A lower bound worked in full for H₂CNF, (4e, 4o)

The model geometry is planar Cs, with these bond lengths in Å: C–N 1.27; N–F 1.38; C–H1 1.09; C–H2 1.09. Angles: F–N–C 110°, H1–C–N 116°, H2–C–N 123°. Dihedral: H1–C–N–F 180°. H is the Coulomb Hamiltonian of 4 electrons in the 4 natural orbitals of a ¹A′ CASSCF/cc-pVDZ solution, with 10 inner orbitals (9 a′, 1 a″) kept full.

Orbitals (Cs labels; main atomic weights):
1 (a′): σ(N–F); F 2p 64%, N 2p 33%
2 (a″): π(C–N); N 2p 54%, C 2p 46%
3 (a″): π*(C–N); C 2p 54%, N 2p 44%
4 (a′): σ*(N–F); N 2p 50%, F 2p 31%

With E_pq = Σ_σ a†_pσ a_qσ, and leaving out the constant energy of the nuclei and inner orbitals, H = Σ h_pq E_pq + ½ Σ (pq|rs)(E_pq E_rs − δ_qr E_ps). The integrals below, rounded to whole millihartrees (mEh), define this finite model, whose lower bounds say nothing about the continuum. Those not related to them by permutation symmetry are zero.
h₁₁ = −2294, h₂₂ = −1765, h₃₃ = −1438, h₄₄ = −1636, h₁₄ = 68, h₂₃ = −272
(11|11) = 738, (22|22) = 514, (33|33) = 546, (44|44) = 802, (11|22) = 391, (11|33) = 395, (11|44) = 738, (22|33) = 517, (22|44) = 452, (33|44) = 464
(12|12) = 8, (13|13) = 9, (14|14) = 240, (23|23) = 163, (24|24) = 16, (34|34) = 19
(11|14) = 106, (11|23) = 112, (12|13) = 8, (12|24) = −10, (12|34) = −10, (13|24) = −10, (13|34) = −12, (14|22) = −98, (14|23) = −51, (14|33) = −105, (14|44) = 39, (22|23) = 53, (23|33) = 47, (23|44) = 150, (24|34) = 17

Enclose its lowest singlet energy E by a trial state and a certificate short enough to check.

Energy bounds are rounded outwards (lower ones down, upper ones up), and floors on eigenvalues and the certificate's constant are rounded down. Gaps come from the printed energies.

The determinant Φ with occupations |2200⟩ has E₀ = 2h₁₁ + 2h₂₂ + (11|11) + (22|22) + 4(11|22) − 2(12|12) = −5318. These orthogonal functions have its spin:
E₃₂²Φ/2, with coupling to Φ (23|23) = 163, lies −2h₂₂ + 2h₃₃ − (22|22) + (33|33) − 4(11|22) + 4(11|33) + 2(12|12) − 2(13|13) = 700 above it
E₄₁²Φ/2, with coupling to Φ (14|14) = 240, lies −2h₁₁ + 2h₄₄ − (11|11) + (44|44) − 4(11|22) + 4(22|44) + 2(12|12) − 2(24|24) = 1608 above it
E₃₁²E₄₂²Φ/4, with coupling to Φ 0
E₃₂E₄₁Φ, with squared norm 4 and coupling to Φ −2(13|24) + 4(14|23) = −184
On Φ and these, H − E₀ has the lower triangle [0; 163, 700; 240, 0, 1608; 0, 240, 163, 2336; −184, −184, −184, −184, 6076]. The coefficients 1, −0.22, −0.14, 0.03, 0.02 give E ≤ −5318 − 78.4588/1.0705 ≤ −5391.29. Full CI, which is numerically exact, gives E ≤ −5392.195, so the correlation energy E₀ − E is 74.195 mEh.

On 4 electrons, H is a sum over pairs of K = (h + h′)/3 + v, where h and h′ act on the pair's two electrons and v is their repulsion. A singlet has on average 3 singlet and 3 triplet pairs. Each costs at least K's lowest eigenvalue for its spin (the D condition). The normalized pair 11 has 2×(−2294)/3 + 738 = −791.3, and 12 has (−2294 − 1765)/3 + 391 ± 8. Here are K's blocks, as rounded lower triangles, each with a floor on its eigenvalues that was proved by exact elimination.
Singlet 11, 14, 22, 23, 33, 44: [−791.3; 182.0, −332.0; 8.0, −14.1, −662.7; 11.3, −20.0, −53.3, −387.7; 9.0, −17.0, 163.0, −61.8, −412.7; 240.0, 87.2, 16.0, 24.0, 19.0, −288.7] ≥ −921.2
Singlet 12, 13, 24, 34: [−954.0; 29.3, −840.0; −85.3, −61.0, −665.7; −61.0, −94.3, 76.3, −541.7] ≥ −981.2
Triplet 12, 13, 24, 34: [−970.0; 13.3, −858.0; 65.3, 41.0, −697.7; 41.0, 70.3, 42.3, −579.7] ≥ −987.3
Triplet 14: −812.0
Triplet 23: at least −713.7
So E ≥ −3×981.2 − 3×987.3 = −5905.5, a gap of 692% of the correlation energy.

Holes give the Q condition. The full shell has the Fock elements F₁₁ = −2294 + 738 + 2×391 − 8 + 2×395 − 9 + 2×738 − 240 = 1235, F₂₂ = −1765 + 514 + 2×391 − 8 + 2×517 − 163 + 2×452 − 16 = 1282, F₃₃ = −1438 + 546 + 2×395 − 9 + 2×517 − 163 + 2×464 − 19 = 1669, F₄₄ = −1636 + 802 + 2×738 − 240 + 2×452 − 16 + 2×464 − 19 = 2199, F₁₄ = −171 and F₂₃ = 327, and the energy tr(h + F) = −748. Its 4 holes have −F for h and the same repulsion, and form 3 singlet and 3 triplet pairs.
Singlet 11, 14, 22, 23, 33, 44: [−85.3; 230.5, −166.7; 8.0, −14.1, −340.7; 11.3, −20.0, −79.2, −303.7; 9.0, −17.0, 163.0, −87.7, −566.7; 240.0, 135.8, 16.0, 24.0, 19.0, −664.0] ≥ −759.1
Singlet 12, 13, 24, 34: [−440.0; 11.0, −564.0; −51.0, −61.0, −692.3; −61.0, −60.0, 58.0, −806.3] ≥ −839.2
Triplet 12, 13, 24, 34: [−456.0; −5.0, −582.0; 31.0, 41.0, −724.3; 41.0, 36.0, 24.0, −844.3] ≥ −855.4
Triplet 14: at least −646.7
Triplet 23: at least −629.7
So E ≥ −748 − 3×839.2 − 3×855.4 = −5831.8, a gap of 592%.

Subtracting squares first does better. Let γ_pq = ⟨E_pq⟩ and Γ_pq,rs = Σ_στ ⟨a†_pσ a†_qτ a_sτ a_rσ⟩ = Γ_qp,sr = Γ_rs,pq in a real state, so that ⟨H⟩ = Σ h_pq γ_pq + ½ Σ (pr|qs) Γ_pq,rs. ‖B‖² is ⟨B†B⟩ summed over any spin components, P†_pq = a†_p↑a†_q↓ + a†_q↑a†_p↓ (one term if p = q), and σ_pq = a†_p σ a_q with Pauli's matrices.
s₁ = ‖P†₁₁ + 0.85P†₁₄ + 0.14P†₄₄‖² = 2.4646 − 1.7225γ₁₁ − 0.7421γ₄₄ − 1.938γ₁₄ + 0.5Γ₁₁,₁₁ + 0.7225Γ₁₄,₁₄ + 0.7225Γ₁₄,₄₁ + 0.0098Γ₄₄,₄₄ + 1.7Γ₁₁,₁₄ + 0.14Γ₁₁,₄₄ + 0.238Γ₁₄,₄₄
s₂ = ‖P†₁₄ − 0.83P†₁₁ − 0.14P†₄₄‖² = 2.7085 − 1.6889γ₁₁ − 1.0196γ₄₄ + 1.94γ₁₄ + 0.34445Γ₁₁,₁₁ + Γ₁₄,₁₄ + Γ₁₄,₄₁ + 0.0098Γ₄₄,₄₄ − 1.66Γ₁₁,₁₄ + 0.1162Γ₁₁,₄₄ − 0.28Γ₁₄,₄₄
s₃ = ‖E₁₄ − 0.2E₂₃ + 0.16E₄₁ − 0.12E₃₂‖² = 0.0256γ₁₁ + 0.0144γ₂₂ + 0.04γ₃₃ + γ₄₄ + 1.0256Γ₁₄,₄₁ + 0.0544Γ₂₃,₃₂ + 0.32Γ₁₁,₄₄ − 0.304Γ₁₂,₄₃ − 0.4384Γ₁₃,₄₂ + 0.048Γ₂₂,₃₃
s₄ = ‖σ₁₄ − 0.15σ₄₁ − 0.06σ₂₃ + 0.03σ₃₂‖² = 0.0675γ₁₁ + 0.0027γ₂₂ + 0.0108γ₃₃ + 3γ₄₄ − 2.045Γ₁₄,₁₄ − 1.0225Γ₁₄,₄₁ − 0.009Γ₂₃,₂₃ − 0.0045Γ₂₃,₃₂ + 0.9Γ₁₁,₄₄ − 0.156Γ₁₂,₃₄ − 0.078Γ₁₂,₄₃ + 0.258Γ₁₃,₂₄ + 0.129Γ₁₃,₄₂ + 0.0108Γ₂₂,₃₃
s₅ = ‖P†₂₂ + 0.21P†₃₃ − 0.21P†₂₃‖² = 1.1323 − 1.0441γ₂₂ − 0.0882γ₃₃ + 0.5082γ₂₃ + 0.5Γ₂₂,₂₂ + 0.0441Γ₂₃,₂₃ + 0.0441Γ₂₃,₃₂ + 0.02205Γ₃₃,₃₃ − 0.42Γ₂₂,₂₃ + 0.21Γ₂₂,₃₃ − 0.0882Γ₂₃,₃₃
s₆ = ‖E₁₂ − 0.73E₄₃ − 0.66E₂₄‖² = γ₂₂ + 0.5329γ₃₃ + 0.4356γ₄₄ + Γ₁₂,₂₁ + 0.4356Γ₂₄,₄₂ + 0.5329Γ₃₄,₄₃ − 1.46Γ₁₃,₂₄ − 1.32Γ₁₄,₂₂ + 0.9636Γ₂₃,₄₄
s₇ = ‖E₁₃ + 0.29E₁₂ − 0.13E₄₃‖² = 0.0841γ₂₂ + 1.0169γ₃₃ + 0.58γ₂₃ + 0.0841Γ₁₂,₂₁ + Γ₁₃,₃₁ + 0.0169Γ₃₄,₄₃ + 0.58Γ₁₂,₃₁ − 0.0754Γ₁₃,₂₄ − 0.26Γ₁₃,₃₄
s₈ = ‖E₂₄ − 0.48E₂₁‖² = 0.2304γ₁₁ + γ₄₄ − 0.96γ₁₄ + 0.2304Γ₁₂,₂₁ + Γ₂₄,₄₂ − 0.96Γ₁₂,₂₄
s₉ = ‖E₂₃ + 0.22E₃₂ + 0.17E₄₄ − 0.08E₄₁‖² = 0.0064γ₁₁ + 0.0484γ₂₂ + γ₃₃ + 0.0289γ₄₄ − 0.0272γ₁₄ + 0.0064Γ₁₄,₄₁ + 1.0484Γ₂₃,₃₂ + 0.0289Γ₄₄,₄₄ − 0.16Γ₁₂,₄₃ − 0.0352Γ₁₃,₄₂ − 0.0272Γ₁₄,₄₄ + 0.44Γ₂₂,₃₃ + 0.4148Γ₂₄,₃₄
s₁₀ = ‖P†₁₁ + 0.7P†₂₂‖² = 1.49 − γ₁₁ − 0.49γ₂₂ + 0.5Γ₁₁,₁₁ + 0.245Γ₂₂,₂₂ + 0.7Γ₁₁,₂₂

In ⟨H⟩ − 240.9s₁ − 25.6s₂ − 238s₃ − 95s₄ − 217s₅ − 20s₆ − 25s₇ − 16.9s₈ − 97s₉ − 5.6s₁₀, these coefficients change:
constant: −2.4646×240.9 − 2.7085×25.6 − 1.1323×217 − 1.49×5.6 ≥ −917.12
γ₁₁: −2294 + 1.7225×240.9 + 1.6889×25.6 − 0.0256×238 − 0.0675×95 − 0.2304×16.9 − 0.0064×97 + 5.6 ≈ −1847.23
γ₂₂: −1765 − 0.0144×238 − 0.0027×95 + 1.0441×217 − 20 − 0.0841×25 − 0.0484×97 + 0.49×5.6 ≈ −1566.17
γ₃₃: −1438 − 0.04×238 − 0.0108×95 + 0.0882×217 − 0.5329×20 − 1.0169×25 − 97 ≈ −1562.49
γ₄₄: −1636 + 0.7421×240.9 + 1.0196×25.6 − 238 − 3×95 − 0.4356×20 − 16.9 − 0.0289×97 ≈ −1982.54
γ₁₄: 136 + 1.938×240.9 − 1.94×25.6 + 0.96×16.9 + 0.0272×97 ≈ 572.06
γ₂₃: −544 − 0.5082×217 − 0.58×25 ≈ −668.78
Γ₁₁,₁₁: 369 − 0.5×240.9 − 0.34445×25.6 − 0.5×5.6 ≈ 236.93
Γ₁₂,₂₁: 8 − 20 − 0.0841×25 − 0.2304×16.9 ≈ −18
Γ₁₃,₃₁: 9 − 25 = −16
Γ₁₄,₁₄: 738 − 0.7225×240.9 − 25.6 + 2.045×95 ≈ 732.62
Γ₁₄,₄₁: 240 − 0.7225×240.9 − 25.6 − 1.0256×238 + 1.0225×95 − 0.0064×97 ≈ −107.23
Γ₂₂,₂₂: 257 − 0.5×217 − 0.245×5.6 ≈ 147.13
Γ₂₃,₂₃: 517 + 0.009×95 − 0.0441×217 ≈ 508.29
Γ₂₃,₃₂: 163 − 0.0544×238 + 0.0045×95 − 0.0441×217 − 1.0484×97 ≈ 39.22
Γ₂₄,₄₂: 16 − 0.4356×20 − 16.9 ≈ −9.61
Γ₃₃,₃₃: 273 − 0.02205×217 ≈ 268.22
Γ₃₄,₄₃: 19 − 0.5329×20 − 0.0169×25 ≈ 7.92
Γ₄₄,₄₄: 401 − 0.0098×240.9 − 0.0098×25.6 − 0.0289×97 ≈ 395.59
Γ₁₁,₁₄: 212 − 1.7×240.9 + 1.66×25.6 ≈ −155.03
Γ₁₁,₂₂: 8 − 0.7×5.6 = 4.08
Γ₁₁,₄₄: 240 − 0.14×240.9 − 0.1162×25.6 − 0.32×238 − 0.9×95 ≈ 41.64
Γ₁₂,₂₄: −20 + 0.96×16.9 ≈ −3.78
Γ₁₂,₃₁: 16 − 0.58×25 = 1.5
Γ₁₂,₃₄: −20 + 0.156×95 = −5.18
Γ₁₂,₄₃: −102 + 0.304×238 + 0.078×95 + 0.16×97 ≈ −6.72
Γ₁₃,₂₄: −20 − 0.258×95 + 1.46×20 + 0.0754×25 ≈ −13.43
Γ₁₃,₃₄: −24 + 0.26×25 = −17.5
Γ₁₃,₄₂: −102 + 0.4384×238 − 0.129×95 + 0.0352×97 ≈ −6.5
Γ₁₄,₂₂: −20 + 1.32×20 = 6.4
Γ₁₄,₄₄: 78 − 0.238×240.9 + 0.28×25.6 + 0.0272×97 ≈ 30.47
Γ₂₂,₂₃: 106 + 0.42×217 = 197.14
Γ₂₂,₃₃: 163 − 0.048×238 − 0.0108×95 − 0.21×217 − 0.44×97 = 62.3
Γ₂₃,₃₃: 94 + 0.0882×217 ≈ 113.14
Γ₂₃,₄₄: 34 − 0.9636×20 ≈ 14.73
Γ₂₄,₃₄: 300 − 0.4148×97 ≈ 259.76
Sharing each, unrounded, among its equal moments gives new integrals, and a new K.
Singlet 11, 14, 22, 23, 33, 44: [−757.63; 25.21, −651.19; 4.08, 4.53, −749.86; 11.31, −20.00, −18.23, −495.38; 9.00, −16.97, 62.30, −77.63, −505.23; 41.64, 156.38, 16.00, 10.41, 19.00, −530.52] ≥ −765.69
Singlet 12, 13, 24, 34: [−764.80; 1.29, −757.57; −4.54, −9.96, −740.51; −5.95, −18.41, 35.42, −709.76] ≥ −765.69
Triplet 12, 13, 24, 34: [−728.80; −0.21, −725.57; 0.77, −3.46, −721.29; 0.77, 0.91, 1.42, −725.60] ≥ −729.04
Triplet 14: at least −436.75
Triplet 23: at least −573.82
So E ≥ −917.12 − 3×765.69 − 3×729.04 = −5401.31, a gap of 12%, and with the short trial state −5401.31 ≤ E ≤ −5391.29.

What each square buys, with the weights optimized afresh each time:
square | E ≥ with those up to it | E ≥ with all but it
s₁ | −5614 | −5727
s₂ | −5517.7 | −5406.6
s₃ | −5497.9 | −5457.0
s₄ | −5485.1 | −5449.2
s₅ | −5438.2 | −5463.2
s₆ | −5425.2 | −5431.2
s₇ | −5418.9 | −5408.5
s₈ | −5413.3 | −5406.7
s₉ | −5407.3 | −5407.6
s₁₀ | −5401.2 | −5407.3

A semidefinite program over all squares of aa, a†a† and a†a (DQG) certifies −5394.25 (a gap of 2.8%, in 0.06 s). Adding T1 and T2′, the sums of two squares of cubic operators whose three-electron terms cancel, gives −5392.239 (a gap of 0.059%, in 0.2 s).